Torsional levels of 4-phenylpyrazole

Let φ be the C–C–C–C dihedral angle of 4-phenylpyrazole (SMILES c1ccc(-c2cn[nH]c2)cc1). In cm⁻¹, on 2π-periodic functions,

H = −F d²/dφ² + V, F = 0.51, V = 264 − 282 cos 2φ + 179 cos 4φ + 29 cos 6φ + 5 cos 8φ.

V was fitted to MP2/def2-TZVP energies along a relaxed scan (rms error 1 cm⁻¹), and F to the inverse reduced moment of inertia; the rounded numbers define H. Let E₀ < E₁ < … be the levels whose states are even in φ and have period π. Bound the ground level E₀ and the spacings above it, and find what they prove about the shape of 4-phenylpyrazole. All claims are about this model, not about experiment.

Bounds, including derived ones, the tabulated min U and any figure marked "at least" or "at most", are rounded outwards (lower ones down, upper ones up). Percentages come from the printed numbers.

Between 0° and 90°, V peaks at 0° (195.0) and 90° (701.0). The well at 32° has V = 0.553 and V″ = 3338.35, so its harmonic quantum is √(2·0.51·3338.35) = 58.353 and its harmonic ground level 29.730.

For any S(φ), Barta's inequality with exp S gives E₀ ≥ min U, where U = V − 0.51(S″ + S′²). A cosine series S makes U a polynomial in cos 2φ, whose minimum is checked by Sturm's theorem.

S = 6.67 cos 2φ − 3.5 cos 4φ gives U ≈ 168.64 − 173.15 cos 2φ + 195.82 cos 4φ − 66.25 cos 6φ + 54.98 cos 8φ, with the minima 22.91 at 30° and 23.58 at 51°.

S = 3.023 cos 2φ − 1.874 cos 4φ − 0.86 cos 6φ gives a U with the minima 27.18 at 27° and 27.18 at 38°.

S = 7.009 cos 2φ − 4.533 cos 4φ + 0.2 cos 6φ − 0.3266 cos 8φ gives a U with the minima 28.072 at 26°, 28.074 at 37° and 28.106 at 61°.

cosines in S | best min U found | distance to the upper bound 28.967882, relative to the zero-point energy 28.4 | time
1 | 0.5 | 100% | 70 ms
2 | 22.9 | 21% | 90 ms
3 | 27.1 | 6.6% | 100 ms
4 | 28.07 | 3.2% | 200 ms
6 | 28.75 | 0.77% | 300 ms
8 | 28.905 | 0.22% | 400 ms
12 | 28.957 | 0.038% | 900 ms

Excited levels need another argument. Keep cos mφ for even m ≤ M. Within the omitted waves H ≥ 0.51m², and only the first 4 of them couple back, so a finite matrix bounds every level from below. That floor passes E₁ only from m ≈ √(84.00/0.51) = 12.8. The upper ends are Ritz values, and the results after this table use M = 42.

M | E₀ | E₁ | time
6 | [−62, 47] | [14, 160] | 6 ms
12 | [−2, 31] | [31, 101] | 6 ms
18 | [28.923, 29.012] | [76.4, 85.5] | 7 ms
24 | [28.9676, 28.9687] | [83.955, 84.038] | 10 ms
30 | [28.967879, 28.967890] | [84.00086, 84.00133] | 10 ms
36 | [28.967881, 28.967882] | [84.001051, 84.001053] | 10 ms
42 | [28.967881, 28.967882] | [84.001051, 84.001052] | 10 ms

In this table Barta's bound with 4 cosines is passed at M = 18. The lowest harmonic level, 29.730, is too high by at least 0.76.

With E₁ in [84.001051, 84.001052], the spacing E₁ − E₀ is 55.033 to 55.034. The same truncation works in the other sectors, where the bounds are subtracted before rounding. Among sin mφ with even m, the lowest level is 0.00036134 to 0.00036135 above E₀. Among cos mφ with odd m, the lowest level is at most 5×10⁻¹⁰ above E₀. Among sin mφ with odd m, the lowest level is 0.00036134 to 0.00036135 above E₀. E₀ is about 166.0 below the lowest peak, at 0°.

Gaps and ratios use the printed bounds unless stated. Intermediate decimals and uncertified values are each rounded from full precision.